Sturmian bounds for H₁₀⁹⁺ as a piece of the honeycomb lattice

Nuclei 1–10, each of charge 1, are fixed in the xy plane at (0,0), (0,2), (2,0), (2,2), (3,1), (5,1), (6,0), (6,2), (8,0) and (8,2), with x in units of 0.3 and y in units of 0.3√3. An electron in ℝ³, at distances r₁, …, r₁₀ from them, has H = −½Δ − 1/r₁ − … − 1/r₁₀ in atomic units. We enclose its ground energy E.

Bounds are rounded outwards (lower ones down, upper ones up), and the ratios Mv/v up for E's lower bound and down for its upper one. Gaps and percentages of −E come from the printed bounds.

The point group D₂h makes the sites within {1,2,9,10}, {3,4,7,8} and {5,6} equivalent. The table gives the distances Rᵢⱼ, the potential of the other charges Zⱼ, and ⟨H⟩ (rounded up) in each nucleus's own 1s orbital. Distances, overlaps and matrices are shown rounded, but used unrounded.
site | to 1,2,9,10 | to 3,4,7,8 | to 5,6 | Σ Zⱼ/Rᵢⱼ | 1s energy
1 | 1.04, 2.4, 2.62 | 0.6, 1.2, 1.8, 2.08 | 1.04, 1.59 | 6.89 | −5.77
3 | 0.6, 1.2, 1.8, 2.08 | 1.04, 1.2, 1.59 | 0.6, 1.04 | 8.59 | −6.52
5 | 1.04 (×2), 1.59 (×2) | 0.6 (×2), 1.04 (×2) | 0.6 | 10.1 | −7.08
Site 5 gives E ≤ −7.08, and merging all 10 units of charge gives E ≥ −50.

In the inner product of −½Δ + k²/2, k/rᵢ = Σₙ Pᵢₙ/n, where Pᵢₙ projects on the n² Sturmians of shell n about site i (hydrogen orbitals, all with exponent k). So H ≥ −k²/2 exactly when K = Σ ZᵢPᵢₙ/n is at most k (Birman–Schwinger). Past shell N, replacing 1/n by 1/(N+1) raises K and gives a lower bound on E, while replacing it by 0 gives an upper bound. As Σₙ Pᵢₙ = 1, either leaves a finite matrix.

For N = 1, K ≤ 5 + ½Σ ZᵢPᵢ₁, and that sum's nonzero eigenvalues are those of Mᵢⱼ = S(Rᵢⱼ)Zⱼ, with the overlap S(R) = (1+kR)e^(−kR). For a positive v, the top one lies between the least and greatest (Mv)ᵢ/vᵢ (Collatz–Wielandt). At k = 5.8, S(0.6) = 0.138, S(1.04) = 0.017, S(1.2) = 0.0076, S(1.59) = 0.0010 and the rest are under 0.0005. Here are M, with its columns summed over equivalent sites, and a v:
M | 1,2,9,10 | 3,4,7,8 | 5,6 | v | Mv/v
1 | 1.017 | 0.146 | 0.018 | 1 | 1.181
3 | 0.146 | 1.026 | 0.155 | 1 | 1.327
5 | 0.036 | 0.310 | 1.138 | 1 | 1.484
So K ≤ 5 + 1.484/2 ≤ 5.8, and E ≥ −16.82.
For the upper bound, K ≥ Σ ZᵢPᵢ₁. At k = 2.8, S(0.6) = 0.499, S(1.04) = 0.213, S(1.2) = 0.151, S(1.59) = 0.064, S(1.8) = 0.039, S(2.08) = 0.020, S(2.4) = 0.0093 and S(2.62) = 0.0055. Here are M, with its columns summed over equivalent sites, and a v:
M | 1,2,9,10 | 3,4,7,8 | 5,6 | v | Mv/v
1 | 1.228 | 0.710 | 0.277 | 2 | 2.847
3 | 0.710 | 1.428 | 0.713 | 3 | 2.851
5 | 0.554 | 1.425 | 1.499 | 4 | 2.845
So K reaches 2.845 ≥ 2.8, and E ≤ −3.92.

More shells, with k tuned, give these bounds in interval arithmetic. Only functions invariant under D₂h are needed, as the ground state is positive.
N | functions | tail 10/(N+1) | lower | upper | gap/(−E) | time
1 | 3 | 5 | −16.2 | −3.9 | 129% | 50 ms
2 | 11 | 10/3 | −10.9 | −6.2 | 49% | 30 ms
3 | 27 | 5/2 | −9.86 | −7.97 | 20% | 50 ms
4 | 53 | 2 | −9.61 | −8.92 | 7.3% | 60 ms
6 | 146 | 10/7 | −9.526 | −9.439 | 0.92% | 0.1 s
8 | 310 | 10/9 | −9.515 | −9.491 | 0.25% | 0.2 s
12 | 931 | 10/13 | −9.5102 | −9.5042 | 0.063% | 1.8 s
15 | 1732 | 5/8 | −9.5092 | −9.5059 | 0.035% | 5.6 s
From N = 8 to 15 the gap falls like N^−3.2. The upper bound passes site 5's −7.08 by N = 3. An uncertified Ritz calculation in 466 Gaussians gives −9.5077.

A cut only misprices the weight beyond it. Here, uncertified, are the N = 15 trial state's weights ⟨Pᵢₙ⟩ in percent, the Gaussians' ⟨1/rᵢ⟩ = −∂E/∂Zᵢ, and the same derivative of the N = 2 lower bound.
site | n=1 | 2 | 3 | 4 | 5 | 6 | n>6 | ⟨1/rᵢ⟩ | at N=2
1 | 2.6 | 12.1 | 26.4 | 29.1 | 17.8 | 7.2 | 4.8 | 0.813 | 1.30
3 | 13.9 | 31.6 | 33.3 | 15.2 | 4.0 | 1.0 | 1.0 | 1.23 | 1.63
5 | 40.8 | 39.1 | 15.6 | 3.5 | 0.6 | 0.1 | 0.3 | 1.80 | 2.21
So ⟨−½Δ⟩ ≈ −9.508 + 4×0.813 + 4×1.23 + 2×1.80 ≈ 2.3. Cutting only some sites from 8 shells to 2 drops the lower bound from −9.515 to −10.39 for {1,2,9,10} (9.2% of −E), −9.792 for {3,4,7,8} (2.9%) and −9.544 for {5,6} (0.31%).

Taking one nucleus away, with the others fixed, releases its repulsion less the rise in E:
removed | N | new E | repulsion lost | net energy released
1 | 8 | [−8.759, −8.739] | [6.8901, 6.8902] | [6.119, 6.144]
3 | 8 | [−8.422, −8.399] | [8.5911, 8.5912] | [7.480, 7.508]
5 | 10 | [−7.958, −7.947] | [10.1088, 10.1089] | [8.546, 8.561]
Losing nucleus 5 provably releases most among these.